A Delsarte–Yudin test of a cyclic code of length 16 and dimension 6 over GF(3) as a ground state of 1/r on S³¹

N = 729 classical particles lie on the unit sphere in ℝ³², and r is the chord between two. The energy E sums 1/r over all 265356 pairs, and E₀ is its minimum. The candidate is the sequences of length 16 over GF(3) that obey the linear recurrence with characteristic polynomial z⁶ + 2z⁵ + z⁴ + z³ + z + 1, with each symbol replaced by a vertex of an equilateral triangle centred at 0 and the whole vector normalized.

Bounds are rounded outwards (lower ones down, upper ones up). Unlike other decimals, differences from a bound (also as percentages) use its printed value.

Words that differ in w places have the inner product 1 − (3/32)w. The code is linear, and listing it gives each word's partners as 16 at w = 6, 320 at w = 9, 360 at w = 12, 32 at w = 15.

With t = x·y = 1 − r²/2, a pair has f(t) = 1/(2 − 2t)^(1/2). The zonal polynomials of S³¹ are P₁ = t, P₂ = (32t² − 1)/31, P₃ = (34t³ − 3t)/31, P₄ = (408t⁴ − 68t² + 1)/341, P₅ = (456t⁵ − 120t³ + 5t)/341, … Decimals are calculated from unrounded values, and then rounded.
t | partners n | f | P₂ | P₃ | P₄ | P₅
−13/32 | 32 | 0.5962848 | 137/992 | −17381/507904 | 0.0026112 | 0.0028404
−1/8 | 360 | 0.6666667 | −1/62 | 79/7936 | 19/174592 | −1657/1396736
5/32 | 320 | 0.7698004 | −7/992 | −5555/507904 | −1763/1441792 | 0.0010732
7/16 | 16 | 0.942809 | 41/248 | 3143/63488 | 24019/2793472 | −0.0016199
So E/N = ½ Σ n f = 260.2511. The candidate's structure factors S_k = 1 + Σ n P_k are S₁ = 0, S₂ = 0, S₃ = 12393/15872, S₄ = 0.86902, S₅ = 0.98131, so it's a 2-design. Any configuration's S_k are sums of squares, and for h = Σ c_k P_k,
2E/N = 729c₀ − h(1) + Σ n (f − h) + Σ_(k≥1) c_k S_k.
A bound needs h ≤ f and c₁, c₂, … ≥ 0.

Interpolating f at its own −13/32, −13/32, −1/8, −1/8, 5/32, 5/32, 7/16, 7/16 gives Newton coefficients 0.5962848, 0.2120124, 0.1359441, 0.09880147, 0.09799988, 0.1015995, 0.1561114, 0.2472693, and h = 0.7159959 + 0.3755964 P₁ + 0.2942835 P₂ + 0.2554333 P₃ + 0.2267847 P₄ + 0.209399 P₅ + 0.1527098 P₆ + 0.1386823 P₇. It proves E₀/N ≥ 259.796, and misses the candidate by (c₃S₃ + c₄S₄ + c₅S₅ + c₆S₆ + c₇S₇)/2 ≈ 0.455.

In an ideal 4-design, the 728 partners would have Σt = −1, Σt² = 697/32, Σt³ = −1, Σt⁴ = 1099/1088. Radau quadrature puts them at −1 and the roots of 22610t² + 654t − 665, that is at −1, −0.1866, 0.1576, with weights 0.36, 335.1, 392.54. Let h touch f nearby. The divided differences of f at −1, −1/5, −1/5, 1/5, 1/5 are
order 0: 0.5, 0.6454972, 0.6454972, 0.7905694, 0.7905694
order 1: 0.1818715, 0.2689572, 0.3626805, 0.4941059
order 2: 0.1088571, 0.2343082, 0.3285635
order 3: 0.1045427, 0.2356382
order 4: 0.1092463
Newton's products expand as
t + 1 = 1 + P₁
(t + 1)(t + 1/5) = 37/160 + (6/5) P₁ + (31/32) P₂
(t + 1)(t + 1/5)² = 67/800 + (449/850) P₁ + (217/160) P₂ + (31/34) P₃
(t + 1)(t + 1/5)²(t − 1/5) = −33/136000 + (123/2125) P₁ + (1519/4800) P₂ + (93/85) P₃ + (341/408) P₄
So h = 0.7157737 + 0.3740466 P₁ + 0.2818131 P₂ + 0.2148466 P₃ + 0.09130631 P₄. The slack f − h = (t + 1)(t + 1/5)²(t − 1/5)² f⁽⁵⁾(ξ)/120 is nonnegative, like every derivative of f. Hence E₀/N ≥ (729c₀ − h(1))/2 ≈ (729 × 0.7157737 − 1.677786)/2, and
260.060 ≤ E₀/N ≤ 260.252.

These bounds differ by 0.192, which is 51% of the 0.373 saved over random positions. Of the slack, 5.6% comes from t = −13/32, 4.3% from t = −1/8, 2.7% from t = 5/32, 22.6% from t = 7/16, 44.0% from S₃ and 20.8% from S₄.

Lower degrees give 257.2 (degree 1, contacts at −0.001), 258.8 (degree 2, contacts at −1, 0.029) and 260.05 (degree 3, contacts at −0.196, 0.152).